Grand potential of free fermions on the face-centred cubic lattice at T = 1

The infinite face-centred cubic lattice has a site at each integer (r₁,r₂,r₃). Bonds join sites that differ by (1,0,0), (0,1,0), (0,0,1), (1,−1,0), (1,0,−1) or (0,1,−1). Spinless fermions hop with the one-particle matrix h, whose elements are −1 on every bond, at zero chemical potential. With Boltzmann's constant 1, bound W = −T ln 2 − Ω, where Ω is the grand potential per site.

Bounds are rounded outwards (lower ones down, upper ones up), and the gaps between them come from the printed numbers.

Over h's eigenvalues ε, Ω = ⟨ε⟩/2 − T⟨ln 2cosh(ε/2T)⟩. So W is the mean of g(x) = ln cosh((1/2)√x) over the spectrum of x = h². As a sum of T ln(1 + x/ν²) over Matsubara frequencies ν, g has derivatives of alternating sign. The largest absolute row sum of h is 12, so x ≤ 144.

Summing the squares in a row of hᵏ gives the diagonal of h²ᵏ.
h²: 12×1² = 12; h⁴: 12² + 18×4² + 24×2² + 12×1² = 540; h⁶: 48² + 12×45² + 6×24² + 24×18² + 12×12² + 24×9² + 8×6² + 48×3² + 12×1² = 42240; h⁸: 540² + 12×360² + 6×288² + 24×204² + 12×148² + 24×96² + 8×72² + 48×52² + 6×36² + 36×24² + 24×16² + 24×12² + 24×6² + 48×4² + 12×1² = 4038300.

For k = 0, 1, …, the moments mₖ = ⟨xᵏ⟩ begin 1, 12, 540, 42240, 4038300, 423550512, 46982827584, 5417597053440. The means of (144 − x)xᵏ begin 132, 1188, 35520, 2044260, 157964688, 14008446144.

A Gauss, Radau or Lobatto rule replaces the spectrum by a few weighted nodes with the same moments up to order K, fixing none, one or both ends of x's range as nodes. The others are the roots of a polynomial that is orthogonal under the weight which vanishes at those ends. The rule integrates a Hermite interpolant of g, whose remainder has one sign, so rules with a node at 0 give lower bounds and the others upper bounds.
K = 1: Lobatto gives (11/12) g(0) + (1/12) g(144), so W ≥ 0.442.
   Gauss gives g(12), so W ≤ 1.070.
K = 2: Radau gives (11/15) g(0) + (4/15) g(45), so W ≥ 0.709.
   Radau gives (44/45) g(9) + (1/45) g(144) ≈ 0.8364 + 0.1179, so W ≤ 0.955.
K = 3: Lobatto gives 0.6407 g(0) + 0.34823 g(2960/99) + 0.01103 g(144) ≈ 0 + 0.7122 + 0.0585, so W ≥ 0.770.
   Gauss, from the roots of 33x² − 2980x + 17940, gives 0.9287 g(6.486) + 0.07130 g(83.82) ≈ 0.609 + 0.277, so W ≤ 0.886.
K = 4: Radau, from the roots of 299x² − 35625x + 550645, gives 0.5169 g(0) + 0.44465 g(18.253) + 0.03849 g(100.9) ≈ 0 + 0.6478 + 0.1666, so W ≥ 0.814.
   Radau, from the roots of 22759x² − 1580865x + 8103545, gives 0.89754 g(5.5732) + 0.096825 g(63.888) + 0.005638 g(144) ≈ 0.51823 + 0.31988 + 0.02992, so W ≤ 0.869.

Gaps are relative to the last row's midpoint, W ≈ 0.841, and some odd K are skipped.
K | W ≥ | W ≤ | gap/W
5 | 0.827 | 0.855 | 3.3%
6 | 0.834 | 0.849 | 1.8%
7 | 0.8372 | 0.8448 | 0.90%
8 | 0.8388 | 0.8430 | 0.50%
10 | 0.8401 | 0.8414 | 0.15%
12 | 0.84056 | 0.84093 | 0.044%
14 | 0.84069 | 0.84081 | 0.014%
These rules and 14 exact moments took 0.2 s. The high-temperature series begins 3/2 − 45/16 + 44/3 − 54485/512 ≈ −93.06, with growing terms. Over a range of T, K = 8 gives:
T | W ≥ | W ≤
4 | 0.341080 | 0.341081
2 | 0.575544 | 0.575597
1 | 0.8388 | 0.8430
1/2 | 1.044 | 1.079
1/4 | 1.158 | 1.239

The derivatives of ½√x tanh(√x/2T) and of √x alternate too. At K = 14, the first gives the energy −1.20795 ≤ ⟨H − μN⟩ ≤ −1.20697 per site, hence for the entropy s = (⟨H − μN⟩ − Ω)/T, 0.3258 ≤ s ≤ 0.3270. The second gives −1.384 ≤ Ω ≤ −1.323 at T = 0.